The mixture A₂B₂C in a two-dimensional trap, with Gaussian forces

Two bosons A of mass 1, two bosons B of mass 4 and one particle C of mass 3 move in ℝ², each with p²/2m + ½mx² (ħ = ω = 1). A pair at distance r has V = exp(−r²/4) for AA, V = −exp(−r²/4) for AB, V = 2 exp(−r²/4) for AC, V = exp(−r²/4) for BB and V = −3 exp(−r²/4) for BC. E is the ground-state energy.

Bounds, including those on the pairs' levels, are rounded outwards (lower ones down, upper ones up). The gap and percentages come from the printed numbers.

The total mass is 2 + 8 + 3 = 13. Post's identity makes H − 1 a sum of pair terms ½wp² + ½kr² + V, with k = mm′/13 and w = (m + m′)²/(13mm′). Bazley's projection certifies their levels.
pair | number | k | w | √(wk) | first order | level ≥
AA | 1 | 1/13 | 4/13 | 0.1538 | 0.1538 + 0.6667 | 0.5755
AB | 4 | 4/13 | 25/52 | 0.3846 | 0.3846 − 0.7619 | −0.4116
AC | 2 | 3/13 | 16/39 | 0.3077 | 0.3077 + 1.5000 | 1.3747
BB | 1 | 16/13 | 4/13 | 0.6154 | 0.6154 + 0.8889 | 1.4951
BC | 2 | 12/13 | 49/156 | 0.5385 | 0.5385 − 2.6182 | −2.1512
So E ≥ 1 + 0.5755 − 4 × 0.4116 + 2 × 1.3747 + 1.4951 − 2 × 2.1512 = −0.1288.

The internal kinetic energy of A₂ and B₂ can be reshared, since any normalized mix of pᵢ − P/N, pⱼ − P′/N′ and two species' relative momentum is conjugate to r, with P and P′ their total momenta. A share s from N bosons of total mass M gives like pairs w = 4s/M, and n unlike pairs √w = Σ√(s(N − 1)²/Mn) + √((M + M′)²/13MM′n). A gives 0.072 (was 2/13) to AA, 0.852 (was 8/13) to AB and 0.076 (was 3/13) to AC; B gives 0.249 (was 2/13) to AB, 0.326 (was 8/13) to BB and 0.425 (was 3/13) to BC (0.56 s to optimize).
pair | w, rounded down | √(wk) | first order | level ≥
AA | 0.072 × 2 ≥ 0.14400 | 0.1052 | 0.1052 + 0.7451 | 0.5370
AB | [√(0.852 × 1/8) + √(0.249 × 1/32) + √(25/208)]² ≥ 0.57948 | 0.4223 | 0.4223 − 0.7446 | −0.3574
AC | [√(0.076 × 1/4) + √(25/156)]² ≥ 0.28961 | 0.2585 | 0.2585 + 1.5624 | 1.3413
BB | 0.326 × 1/2 ≥ 0.16300 | 0.4479 | 0.4479 + 0.9166 | 1.3568
BC | [√(0.425 × 1/16) + √(121/624)]² ≥ 0.36401 | 0.5797 | 0.5797 − 2.5929 | −2.0882
Now E ≥ 1 + 0.5370 − 4 × 0.3574 + 2 × 1.3413 + 1.3568 − 2 × 2.0882 = −0.0296.

From above take exp(−½Σar²), with a = −0.016 for AA, 0.42 for AB, 0.0051 for AC, 1.1 for BB and 1.4 for BC. A pair has ⟨r²⟩ = R and ⟨exp(−r²/4)⟩ = (1 + R/4)^(−1), where R is its resistance in a network of conductances a. Modes within A have stiffness −2 × 0.016 + 2 × 0.42 + 1 × 0.0051 = 0.8131 and within B have stiffness 2 × 0.42 + 2 × 1.1 + 1 × 1.4 = 4.44. Energies are rounded up.
pair | R | (1/2)a(1/m + 1/m′) | (1/2)kR | ⟨V⟩ | all such pairs
AA | 2/0.8131 ≈ 2.4597 | −0.0160 | 0.0947 | 0.6193 | 0.6980
AB | (1/2)/0.8131 + (1/2)/4.44 + 1/1.6902 ≈ 1.3192 | 0.2625 | 0.2030 | −0.7519 | −1.1456
AC | (1/2)/0.8131 + 1/1.060 ≈ 1.558 | 0.0034 | 0.1798 | 1.4394 | 3.2452
BB | 2/4.44 ≈ 0.4505 | 0.2750 | 0.2773 | 0.8988 | 1.4511
BC | (1/2)/4.44 + 1/2.810 ≈ 0.4685 | 0.4084 | 0.2163 | −2.6854 | −4.1214
With the centre of mass, E ≤ 1.1273.

So −0.0296 ≤ E ≤ 1.1273. The gap 1.1569 is 9.0% of the trial state's Σ|⟨V⟩| = 12.8, and resharing closed 8% of Post's. Gaussians of the unrounded widths overshoot the reshared levels by totals of 0.2063 for AA, 0.1125 for AB, 0.7417 for AC, 0.0002 for BB and 0.0152 for BC, leaving 0.0810 for the trial state's extra kinetic energy and rounding. Attraction wins, as E is below the free 5. Without the trap this state has internal energy −1.848 or less, so some of the atoms bind by themselves.

Changing only AB gives:
V for AB | A's share to AB | Post | reshared | upper
exp(−r²/4) | 0.515 | 5.862 | 5.921 | 6.532
−0.5 exp(−r²/4) | 0.81 | 1.493 | 1.564 | 2.599
−2 exp(−r²/4) | 0.897 | −3.490 | −3.322 | −1.984